Ising model on the bcc lattice, with J₁, J₂ and Y

The infinite bcc lattice consists of the integer points (x, y, z) with all three coordinates even or all odd, with metric R² = x² + y² + z². Each site has a spin σ = ±1, and H = Σ J σᵢσⱼ + Σ Y σᵢσⱼσₖσₗ, counting each pair once, with couplings labelled by symmetry class. Y acts on every image of the tetrahedron (0,0,0), (2,0,0), (0,2,0), (1,1,1) (24 per site).

class | R² | example | pairs per site
1 | 3 | (0,0,0) to (1,1,1) | 4
2 | 4 | (0,0,0) to (2,0,0) | 3

Bound the ground-state energy per site, E₀, for (J₁, J₂, Y) = (5, 4, −1), (2, 1, −1) and (4, −1, −1).

With spatial averages C = ⟨σᵢσⱼ⟩ and U = ⟨σᵢσⱼσₖσₗ⟩, the energy per site is E = 4J₁C₁ + 3J₂C₂ + 24YU. An inequality that holds in every state of a small cluster can be averaged over all the cluster's symmetry images. That makes it a linear constraint on these moments in any configuration, periodic or not. Below, a, b, c, … are the values on a cluster's sites, in order, and brackets give the classes of their pairs. Each step adds a constraint that the last optimum violates, and minimizes E again. The steps were picked from a wider search, with the final certificate known.

For (5, 4, −1), E = 20C₁ + 12C₂ − 24U. Term by term, E ≥ −56 at the moments (C₁, C₂, U) = (−1, −1, 1).
On the triangle a (0,0,0), b (2,0,0), c (1,1,1) [ac, bc in class 1; ab in 2], ⟨(a+b+c)²⟩ = 3 + 4C₁ + 2C₂ ≥ 1, as the sum is odd, so L₁ = 1 + 2C₁ + C₂ ≥ 0. It was −2 at the last optimum; now linear programming gives E ≥ −36 at (0, −1, 1).
On the tetrahedron a (0,0,0), b (2,0,0), c (0,2,0), d (1,1,1), add these lines, whose means follow the arrows:
  −(bd + cd) → −2C₁
  ab + ac → 2C₂
  −2abcd → −2U
Over 2⁴ states the least sum is −2, so L₂ = 1 − C₁ + C₂ − U ≥ 0. It was −1; now E ≥ −104/3 at (−1/3, −1/3, 1).
On a (1,1,−1), b (0,0,0), c (2,0,0), d (0,2,0), e (1,1,1), add:
  ab + ac + ad + be + ce + de → 6C₁
  2ae → 2C₂
  −(abcd + bcde) → −2U
Over 2⁵ states the least sum is −2, so L₃ = 1 + 3C₁ + C₂ − U ≥ 0. It was −4/3; now E ≥ −24 at (0, 0, 1).
On a (0,0,0), b (2,0,0), c (0,2,0), d (2,2,0), e (1,1,1), add:
  ab + ac + bd + cd → 4C₂
  −2(abce + abde + acde + bcde) → −8U
Over 2⁵ states the least sum is −4, so L₄ = 1 + C₂ − 2U ≥ 0. It was −1; now E ≥ −56/3 at (−1/3, 1, 1).
On the sites of L₂, add:
  bd + cd → 2C₁
  −(ab + ac) → −2C₂
  −2abcd → −2U
Over 2⁴ states the least sum is −2, so L₅ = 1 + C₁ − C₂ − U ≥ 0. It was −4/3; now E ≥ −16 at (−1/5, 1/5, 3/5).
On the octahedron a (1,1,−1), b (0,0,0), c (2,0,0), d (0,2,0), e (2,2,0), f (1,1,1), add:
  ab + ac + ad + ae + bf + cf + df + ef → 8C₁
  8af → 8C₂
  −3(abcd + abce + abde + acde + bcdf + bcef + bdef + cdef) → −24U
Over 2⁶ states the least sum is −8, so L₆ = 1 + C₁ + C₂ − 3U ≥ 0. It was −4/5; now E ≥ −12 at (0, −1, 0).
The certificate is E + 12 = 5L₃ + 2L₄ + 5L₆, in which no term is negative. From above, a search of periodic cells suggests σ = −1 only where x + y + z ≡ 0, 1 mod 4 (4-site cell, B32 order). Per cell 8 of 16 and 12 of 12 pairs are antiparallel, which matches the optimum, so E₀ = −12.
Relative to the ordering energy (a uniformly random configuration’s energy minus this one’s), 12, the gap went 367%, 200%, 189%, 100%, 56%, 33%, 0, and dropping one constraint reopens it to 20% (L₃) or 33% (L₆). Dropping just L₄ costs nothing. For general couplings the multipliers are (2J₁ + 3J₂ + 12Y)/2 on L₃, 6J₂ + 12Y − 2J₁ on L₄ and (2J₁ − 9J₂ − 36Y)/2 on L₆. Varying J₂ alone, the proof holds for 11/3 ≤ J₂ ≤ 46/9. Below 11/3 the structure is beaten by σ = −1 only at (0,0,0), (1,1,1), (3,1,1), (1,3,1), with periods (2,2,2), (2,−2,2), (−2,2,2) (8-site cell), with moments (−1/4, 0, 1/4).

For (2, 1, −1), E = 8C₁ + 3C₂ − 24U. With L₁ to L₆, E ≥ −13 at (1, 1, 1).
The certificate is E + 13 = 5L₄ + 5L₅ + 3L₆. Take σ = +1 everywhere. Per cell 0 of 4 and 0 of 3 pairs are antiparallel, which matches the optimum, so E₀ = −13.
Relative to the ordering energy, 13, dropping one constraint reopens the gap to 18% (L₆). Dropping just L₄ or L₅ costs nothing. As U = 1 − L₄ − (1/2)L₅ + (1/2)L₆, and U ≤ 1 always, any configuration within ε of E₀ has 1 − (1/5)ε ≤ U ≤ 1.

For (4, −1, −1), E = 16C₁ − 3C₂ − 24U. With L₁ to L₆, E ≥ −43/3 at (−1/3, 1/3, 1/3).
On a (1,1,−1), b (0,0,0), c (2,0,0), d (0,2,0), e (2,2,0), f (1,−1,1), g (−1,1,1), k (1,1,1), l (3,1,1), m (1,3,1), o (0,0,2), p (2,0,2), r (0,2,2), s (2,2,2), t (1,1,3), add:
  3(bk + ck + dk + ek + ko + kp + kr + ks) + ab + ac + ad + ae + bf + bg + cf + cl + dg + dm + el + em + fo + fp + go + gr + lp + ls + mr + ms + ot + pt + rt + st → 48C₁
  −(bc + bd + bo + ce + cp + de + dr + es + op + or + ps + rs) → −12C₂
  −(abcd + abce + abde + abfk + abgk + acde + acfk + ackl + adgk + adkm + aekl + aekm + bcdk + bcek + bcfo + bcfp + bcko + bckp + bdek + bdgo + bdgr + bdko + bdkr + bfgk + bfop + bgor + bkop + bkor + cdek + cekp + ceks + celp + cels + cfkl + cfop + ckop + ckps + clps + dekr + deks + demr + dems + dgkm + dgor + dkor + dkrs + dmrs + eklm + ekps + ekrs + elps + emrs + fgko + fklp + fkot + fkpt + gkmr + gkot + gkrt + klms + klpt + klst + kmrt + kmst + kopr + kops + kors + kprs + oprt + opst + orst + prst) → −72U
Over 2¹⁵ states the least sum is −36, so L₇ = 3 + 4C₁ − C₂ − 6U ≥ 0. It was −2/3; now E ≥ −83/7 at (−2/7, 1/7, 2/7).
On the sites of L₇, add:
  10(bk + ck + dk + ek) + 4(ab + ac + ad + ae + ko + kp + kr + ks) + 3(bf + bg + cf + cl + dg + dm + el + em + fo + fp + go + gr + lp + ls + mr + ms) + 2(ot + pt + rt + st) → 128C₁
  8ak + 2(fk + gk + kl + km) − 2(bo + cp + dr + es) → 8C₂
  bp + br + co + cs + do + ds + ep + er − 2(af + ag + al + am) → 0, in a further class 3, with R² = 8
  −2(abcd + abce + abde + acde + bcdk + bcek + bcko + bckp + bdek + bdko + bdkr + bfgk + bfop + bgor + cdek + cekp + ceks + cfkl + cfop + clps + dekr + deks + dgkm + dgor + dmrs + eklm + elps + emrs + fgko + fklp + fkot + fkpt + gkmr + gkot + gkrt + klms + klpt + klst + kmrt + kmst + kopr + kops + kors + kprs + oprt + opst + orst + prst) − 3(abfk + abgk + acfk + ackl + adgk + adkm + aekl + aekm + bcfo + bcfp + bdgo + bdgr + celp + cels + demr + dems) → −144U
Over 2¹⁵ states the least sum is −72, so L₈ = 9 + 16C₁ + C₂ − 18U ≥ 0. It was −4/7; now E ≥ −59/5 at (−1/5, 1/5, 1/3).
On a cluster of 16 sites, optimized weights (not listed), checked on all 2¹⁶ states, give L₉ = 23 + 31C₁ − 5C₂ − 49U ≥ 0. It was −8/15; now E ≥ −339/29 at (−9/29, 9/29, 7/29).
The certificate is E + 339/29 = (119/58)L₇ + (5/58)L₈ + (6/29)L₉. Take σ = −1 only at (0,0,0), (1,−1,1), (−1,1,1), (1,1,1), (1,3,1), (1,1,3), with periods (2,0,−2), (2,2,2), (2,−4,2) (12-site cell). Per cell 32 of 48 and 12 of 36 pairs are antiparallel, and the moments are (−1/3, 1/3, 2/9), so −339/29 ≤ E₀ ≤ −35/3. The gap, (6/29)·(1/9) = 2/87, comes from L₉ = 1/9. The search did not close it.
Relative to the ordering energy, 35/3, the gap went 23%, 1.6%, 1.1%, 0.20%, and dropping one constraint widens it to 1.3% (L₇), 0.41% (L₈) or 1.1% (L₉). The simpler choice of σ = +1 everywhere has moments (1, 1, 1), so the certificate's nonzero term is L₈ = 8, and it lies (5/58)·8 = 20/29 above the lower bound.

The searches whose results were kept took 9 s.